Lowest energy at 3/2 flux quanta per cell in a rectangular lattice with plane group p2mg

A spinless charge in the infinite plane has H = (−i∇ − A)² + V, with

V = 0.2 C₁ + 0.3 C₂
C₁ = cos y
C₂ = sin x sin y

The coordinates are the phases bᵢ·r of the cell's reciprocal basis, so ∇² = ∂x² + 1.5∂y², with energies in units of ħ²b₁²/2m. Reciprocal vectors G = (h, j) have integer entries, and |G|² = h² + 1.5j². Lengths are in units of 1/b₁. The field B = curl A is uniform, and B times the cell's area is 2π × 3/2. Bound the bottom E₀ of the spectrum.

Bounds are rounded outwards (lower ones down, upper ones up) unless marked ≈, and the factors exp(−X/2) and √(1 − exp(−X)) below are rounded up. Percentages come from the printed numbers.

The cell's area is 4π²/√1.5, so B ≈ 0.2923863, and without V the Landau levels are (2n + 1)B. Term by term V ≥ −(0.2×1 + 0.3×1) = −0.5, and subdividing the cell proves V ≥ v = −0.361. Hence E₀ ≥ B + v ≥ −0.0687. By the diamagnetic inequality, E₀ is also at least its value with no field, which plane waves put above −0.0222. To mix the two, let K = (−i∇ − A)² ≥ B and write H = 0.8K + (0.2K + V). The bracket is at least the bottom of −0.2∇² + V, which plane waves put above −0.0929. So E₀ ≥ 0.8B − 0.0929 ≥ 0.1410, better than either.

Let P project on the lowest Landau level. It turns a wave exp(iG·r) into exp(−X/2) times a unitary, with X = |G|²/2B. These are the waves of V and V²:

wave | G² | sum of coefficients' sizes ≤ | X | exp(−X/2) ≤
C₁ | 1.5 | 1 | 2.565 | 0.278
C₂ | 2.5 | 1 | 4.28 | 0.118
C₃ = cos 2x | 4 | 1 | 6.84 | 0.033
C₄ = cos 2y | 6 | 1 | 10.3 | 0.006
C₅ = sin x sin 2y | 7 | 1 | 12.0 | 0.003
C₆ = cos 2x cos 2y | 10 | 1 | 17.1 | 0.001

So ‖PVP‖ ≤ 0.2×0.278 + 0.3×0.118 = 0.091. Each wave leaks out of the level with amplitude √(1 − exp(−X)), so the squared coupling to higher levels is at most (0.2×0.961 + 0.3×0.994)² ≤ 0.2405. It's also at most ‖PV²P‖, and
V² = 0.0425 − 0.0225 C₃ − 0.0025 C₄ + 0.06 C₅ + 0.0225 C₆
makes that at most 0.0425 + 0.0225×0.033 + 0.0025×0.006 + 0.06×0.003 + 0.0225×0.001 ≤ 0.0435. The two blocks of H are at least B − 0.091 ≥ 0.20138 and 3B + v ≥ 0.51615. The 2×2 matrix with that diagonal and squared coupling 0.0435 gives E₀ ≥ 0.0974, which is no improvement. From above, the level's Gaussian state damps each wave by exp(−X). Centred at (1/2, 7/6)π, where C₁ ≈ −0.87 and C₂ ≈ −0.50, it gives E₀ ≤ 0.2770.

The unitaries for (1, 0) and (0, 1) commute up to exp(±2πi × 2/3), so they reduce to 3×3 clock and shift matrices, times phases exp(iθ₁) and exp(iθ₂). Now let P keep N levels. At each θ, Ritz's method gives an upper bound. Any E < (2N + 1)B + v is a lower one if no eigenvalue falls below it on subtracting [PV²P − (PVP)²]/[(2N + 1)B + v − E] (Schur). The best state's energy is stationary in θ, so a grid of half-spacing δ misses it by at most ½Σ|V(G)|(|h| + |j|)²δ² ≈ 0.700δ², an allowance that the lower bounds include.

N | (2N + 1)B + v | E₀ ≥ | E₀ ≤ | width/(B − E₀) | allowance for θ | time
1 | 0.52 | 0.1286 | 0.2317 | 127% | 0.0024 | 0.2 s
2 | 1.10 | 0.1887 | 0.2300 | 51% | 0.00026 | 0.6 s
4 | 2.27 | 0.2078 | 0.2197 | 15% | 0.00026 | 0.7 s
8 | 4.61 | 0.21126 | 0.21192 | 0.81% | 2.9×10⁻⁵ | 3.2 s
20 | 11.63 | 0.211355 | 0.211385 | 0.037% | 2.9×10⁻⁵ | 9.9 s

So 0.211355 ≤ E₀ ≤ 0.211385, and the lattice lowers the energy by between 0.081001 and 0.081032. The lowest level's upper bound alone finds 75% of the proved 0.081001. At other fields:

flux quanta | B | E₀ | B − E₀
0 | 0 | [−0.0222, −0.0221] | [0.0221, 0.0222]
1 | 0.19492 | [0.1369, 0.1394] | [0.0555, 0.0581]
3/2 | 0.2923863 | [0.211355, 0.211385] | [0.081001, 0.081032]
4 | 0.779697 | [0.6173, 0.6176] | [0.1620, 0.1624]